Bosons with frustrated hopping on the breathing pyrochlore lattice at fixed chemical potential: moment bootstrap

Each site of the infinite breathing pyrochlore lattice (up and down tetrahedra share corners) holds any number of bosons, n = b†b. A site has 3 up bonds and 3 down bonds.
H = Σ_up (b_i†b_j + h.c.) + 2 Σ_down (b_i†b_j + h.c.) + 4 Σ n_i(n_i − 1) − 7 Σ n_i.
Bound e, the lowest energy per site over all particle numbers.

Bounds and proved ranges are rounded outwards (lower ends down, upper ends up). Gaps come from the rounded bounds.

For a first lower bound, dropping (b_i + b_j)†(b_i + b_j) ≥ 0 from every bond leaves 4n(n − 1) − 16n on each site. For n = 0, 1, 2, … this convex function starts 0, −16, −24, −24, −16, so e ≥ −24.

Trial states give the upper bounds −9.10 from a mean-field product with ⟨n⟩ = 1.59 and |⟨b⟩| = 1.09; −9.53 from a product of clusters of 4 sites.

The bootstrap works with the moments of a large periodic lattice's ground state, which stays a ground state when averaged over the space group, complex conjugation and the global phase. Let 1 be a neighbour of site 0 across an up bond and 2 be a neighbour across a down bond, and average over the choices. Then
e = −7⟨n⟩ + 4⟨b†²b²⟩ + 3⟨b₀†b₁⟩ + 6⟨b₀†b₂⟩.
Minimizing this under constraints that the ground state obeys gives a lower bound. For any operators O, the matrix ⟨O†O′⟩ is positive (positivity), and ⟨[H, O]⟩ = 0 (stationarity). As no O can lower the energy, the matrix G(O, O′) = ½⟨O†[H, O′] + O′†[H, O]⟩ is positive too (stability). For example,
G(b, b) = 7⟨n⟩ − 8⟨b†²b²⟩ − 3⟨b₀†b₁⟩ − 6⟨b₀†b₂⟩
G(b†, b†) = −7 + 9⟨n⟩ + 8⟨b†²b²⟩ + 3⟨b₀†b₁⟩ + 6⟨b₀†b₂⟩
G(n, n) = −3⟨b₀†b₁⟩ − 6⟨b₀†b₂⟩
G(b², b²) = 6⟨b†²b²⟩ − 16⟨b†³b³⟩ − 6⟨b₀†²b₀b₁⟩ − 12⟨b₀†²b₀b₂⟩
G(b†b², b†b²) = −⟨b†²b²⟩ − 17⟨b†³b³⟩ − 8⟨b†⁴b⁴⟩ − 6⟨b₀†²b₀b₁⟩ − 12⟨b₀†²b₀b₂⟩ − 3⟨b₀†³b₀²b₁⟩ − 6⟨b₀†³b₀²b₂⟩
G(b†², b†²) = −12 + 72⟨n⟩ + 90⟨b†²b²⟩ + 16⟨b†³b³⟩ + 12⟨b₀†b₁⟩ + 24⟨b₀†b₂⟩ + 6⟨b₀†²b₀b₁⟩ + 12⟨b₀†²b₀b₂⟩
G(b, b†b²) = −⟨b†²b²⟩ − 8⟨b†³b³⟩ − 3⟨b₀†²b₀b₁⟩ − 6⟨b₀†²b₀b₂⟩

The first rung is positivity for the operators 1, b₀², b₀³, and b, b† and n on site 0 and its 6 neighbours. Later rungs add stationarity and stability, which grow with the moments in use, and these groups of operators with their adjoints (not counting any that the first rung has):
hops (12 operators): b_i†b_j, n_j on bonds at site 0
far (36 operators): b within two steps
cubics (62 operators): b_i, n_i b_i, n_i b_j, b_i†b_j² on the hops' bonds
pairs (25 operators): b_i², b_i b_j there
quartics (37 operators): b_i†²b_i², b_i†²b_i b_j, n_i n_j there
integers: ⟨O†(n₀ − m)(n₀ − m − 1)O′⟩ is positive, for m = 0…3 and O of degree 2 or less
Each dual certificate is checked in interval arithmetic. Its residual is controlled by a priori bounds ⟨b†ᵏbᵏ⟩ ≤ 3.0, 6.0, 11, 18, … for k = 1, 2, …, which follow from G(bᵏ, bᵏ) ≥ 0.

Each row keeps the earlier constraints. Where there was a choice, the first column shows the gap that each candidate would leave, and the best was taken. Gaps to −9.53 are relative to the size of the best trial state's hopping energy, which is 3.87.
gap if added | added | moments | largest matrix | e ≥ | gap | seconds (other candidates excluded)
– | first rung | 11 | 8 | −12.26 | 71% | 0.02
– | stationarity and stability | 24 | 8 | −12.26 | 71% | 0.02
hops 36%, far 71%, cubics 51%, pairs 71%, quartics 61%, integers 64% | hops | 136 | 20 | −10.92 | 36% | 0.05
far 36%, cubics 32%, pairs 34%, quartics 28%, integers 36%* | quartics | 335 | 57 | −10.60 | 28% | 0.3
far 28%, cubics 25%, pairs 28%, integers 27% | cubics | 874 | 57 | −10.51 | 25% | 2
far 25%, pairs 25%, integers 25% | far | 1350 | 57 | −10.48 | 25% | 5
pairs 25%, integers 24% | integers | 1350 | 57 | −10.46 | 24% | 5
– | pairs | 1350 | 57 | −10.45 | 24% | 6
The last rung has 148 stationarity equations. Its gap is 37% without stability, 32%* without quartics, 27% without hops, 27% without cubics, 25% without integers, 25% without far and still 24% without stationarity or without pairs. An asterisk means that the solver stalled short of the optimum, and the entry is the best that was certified with those constraints or some of them.

Some optimal moments of the first and last rungs follow. They are uncertified, and quantities at an optimum use their unrounded values. Extremizing a moment on the last rung, with the energy held below the best trial state's, proves a range for it. A dash marks a first-rung moment that isn't in e, or a range that wasn't calculated.
moment | first rung | last rung | proved range
⟨n⟩ | 1.75 | 1.70 | 1.27 to 2.00
⟨b†²b²⟩ | 1.31 | 1.48 | 0.60 to 2.25
⟨b₀†b₁⟩ | −0.58 | −0.48 | −0.57 to −0.14
⟨b₀†b₂⟩ | −0.583 | −0.505 | –
⟨n₀n₁⟩ | – | 2.843 | –
⟨b†³b³⟩ | – | 0.265 | –
At the last optimum, G(b, b†b²)² ≤ G(b, b) G(b†b², b†b²) reads 1.64² ≤ 4.54 × 5.49. The bounds leave open whether the density is exactly 2. In all, −10.45 ≤ e ≤ −9.53. Fitted to the last rung's moments, the operator A ≈ b₀ + 0.57n₀b₀ − 0.16 Σ_up b_j + 1.23 Σ_down b_j + 0.13n₀ Σ_up b_j − 0.2n₀ Σ_down b_j + 0.04 Σ_up n_j b_j + 0.54 Σ_down n_j b_j has ⟨A†A⟩ = 0.0062 before rounding, against 1.7 for its first term alone, so its square is a nearly tight constraint.

With stationarity, stability, hops, quartics and cubics added, at other chemical potentials:
coefficient of Σ n | e ≥ | trial state's e | ⟨n⟩
−3 | −4.85 | −4.19 | 0.79 to 1.46
−5 | −7.38 | −6.56 | 0.99 to 1.75
−9 | −14.08 | −13.04 | 1.51 to 2.26
−11 | −18.15 | −17.06 | 1.76 to 2.51